A sum of squares for two coupled anharmonic coordinates

(a) A particle in two dimensions has H = −∇² + V with V = x⁴/2 + 2y⁴ + x²y + x²/4 (ħ²/2m = 1). E₀ is its lowest energy. Enclose E₀ between a sum of squares and a Gaussian.
(b) As in (a), with V = x⁴/2 + 2y⁴ + x²y + x²/2.
(c) As in (a), with V = x⁴/2 + 2y⁴ + x²y + 9x².

Bounds are rounded outwards (lower ones down, upper ones up). Gaps and percentages come from the rounded numbers as printed.

(a) For any real vector field W, H = ΣAᵢ†Aᵢ + U with Aᵢ = ∂ᵢ + Wᵢ and U = V + div W − |W|². So E₀ ≥ min U.

W = (2x/3, 2y/3) has div W = 4/3 and |W|² = 4x²/9 + 4y²/9, so
  U = x⁴/2 + 2y⁴ + x²y − 7x²/36 − 4y²/9 + 4/3
    = (1/2)(x² − 2y²/3 + y/3 − 13/36)² + (16/9)(y² + y/16 − 23/96)² + (2/3)(xy + x/2)² + (5/48)(y + 5/6)² + 35/32
and E₀ ≥ 35/32 > 1.09.

W = (3x/4, 5y/4 + 1/8) has div W = 2 and |W|² = 9x²/16 + 25y²/16 + 5y/16 + 1/64, so
  U = x⁴/2 + 2y⁴ + x²y − 5x²/16 − 25y²/16 − 5y/16 + 127/64
    = (1/2)(x² − y²/4 + y/2 − 9/16)² + (63/32)(y² + 2y/63 − 125/252)² + (1/4)(xy + x)² + (31/252)(y + 1/8)² + 343/256
and E₀ ≥ 343/256 > 1.33.

W = (4x/5, 2x²/5 + 6y/5) has div W = 2 and |W|² = 4x⁴/25 + 24x²y/25 + 16x²/25 + 36y²/25, so
  U = 17x⁴/50 + 2y⁴ + x²y/25 − 39x²/100 − 36y²/25 + 2
    = (17/50)(x² + y/17 − 10/17)² + 2(y² − 29/80)² + x²/100 + (3/340)(y + 4/3)² + 15397/9600
and E₀ ≥ 15397/9600 > 1.60.

Upper bound. Let ψ² be Gaussian with variances (α, β) and mean (0, y₀), so that its kinetic energy is 1/(4α) + 1/(4β). Here ⟨V⟩ = 3α²/2 + 2y₀⁴ + 12y₀²β + 6β² + y₀α + α/4. With α = 1/2, β = 1/4 and y₀ = −1/10, E₀ ≤ (1/2 + 1) + (3/8 + 1013/2500 − 1/20 + 1/8) = 1472/625 < 2.36.

So 1.60 ≤ E₀ ≤ 2.36, a gap of 34% of the zero-point energy. Numerically (uncertified) E₀ ≈ 2.262. On the same scale the lower bounds 1.09, 1.33 and 1.60 miss it by 52%, 41% and 29%, and the upper by 4.3%.

(b) W = (x, y) has div W = 2 and |W|² = x² + y², so
  U = x⁴/2 + 2y⁴ + x²y − x²/2 − y² + 2
    = (1/2)(x² + y − 1/2)² + 2(y² − 1/2)² + (1/2)(y + 1/2)² + 5/4
and E₀ ≥ 5/4 = 1.25.

W = (2x/3, y) has div W = 5/3 and |W|² = 4x²/9 + y², so
  U = x⁴/2 + 2y⁴ + x²y + x²/18 − y² + 5/3
    = (1/2)(x² − 2y²/3 + y/3 − 1/9)² + (16/9)(y² + y/16 − 67/192)² + (2/3)(xy + x/2)² + (5/48)(y + 11/20)² + 113/80
and E₀ ≥ 113/80 > 1.41.

W = (x, y + 1/4) has div W = 2 and |W|² = x² + y² + y/2 + 1/16, so
  U = x⁴/2 + 2y⁴ + x²y − x²/2 − y² − y/2 + 31/16
    = (1/2)(x² + y − 1/2)² + 2(y² − 3/8)² + 49/32
and E₀ ≥ 49/32 > 1.53.

W = (9x/10, 2x²/5 + 13y/10) has div W = 11/5 and |W|² = 4x⁴/25 + 26x²y/25 + 81x²/100 + 169y²/100, so
  U = 17x⁴/50 + 2y⁴ − x²y/25 − 31x²/100 − 169y²/100 + 11/5
    = (17/50)(x² − y/17 − 31/68)² + 2(y² − 17/40)² + (3/340)(y − 31/30)² + 1319/750
and E₀ ≥ 1319/750 > 1.75.

Upper bound. Here ⟨V⟩ = 3α²/2 + 2y₀⁴ + 12y₀²β + 6β² + y₀α + α/2. With α = 1/3, β = 1/4 and y₀ = −1/20, E₀ ≤ (3/4 + 1) + (1/6 + 30601/80000 − 1/60 + 1/6) < 2.45.

So 1.75 ≤ E₀ ≤ 2.45, a gap of 30% of the zero-point energy. Numerically (uncertified) E₀ ≈ 2.368. On the same scale the lower bounds 1.25, 1.41, 1.53 and 1.75 miss it by 47%, 40%, 35% and 26%, and the upper by 3.5%.

(c) W = (3x/2, 3y/2) has div W = 3 and |W|² = 9x²/4 + 9y²/4, so
  U = x⁴/2 + 2y⁴ + x²y + 27x²/4 − 9y²/4 + 3
    = (1/2)(x² − y² + 3/4)² + (3/2)(y² − 1/2)² + (xy + x/2)² + 23x²/4 + 75/32
and E₀ ≥ 75/32 > 2.343.

W = (23x/8, 5y/4) has div W = 33/8 and |W|² = 529x²/64 + 25y²/16, so
  U = x⁴/2 + 2y⁴ + x²y + 47x²/64 − 25y²/16 + 33/8
    = (1/2)(x² − y²/2 + 15/64)² + (15/8)(y² − 37/96)² + (1/2)(xy + x)² + 2933/768
and E₀ ≥ 2933/768 > 3.819.

W = (3x, x²/2 + 7y/6) has div W = 25/6 and |W|² = x⁴/4 + 7x²y/6 + 9x² + 49y²/36, so
  U = x⁴/4 + 2y⁴ − x²y/6 − 49y²/36 + 25/6
    = (1/4)(x² − y²/3 − 1/3)² + (71/36)(y² − 51/142)² + (1/6)(xy − x/2)² + x²/8 + 39715/10224
and E₀ ≥ 39715/10224 > 3.884.

Upper bound. Here ⟨V⟩ = 3α²/2 + 2y₀⁴ + 12y₀²β + 6β² + y₀α + 9α. With α = 1/6, β = 1/4 and y₀ = −1/30, E₀ ≤ (3/2 + 1) + (1/24 + 76613/202500 − 1/180 + 3/2) < 4.415.

So 3.884 ≤ E₀ ≤ 4.415, a gap of 12% of the zero-point energy. Numerically (uncertified) E₀ ≈ 4.3732. On the same scale the lower bounds 2.343, 3.819 and 3.884 miss it by 46%, 13% and 11%, and the upper by 0.96%.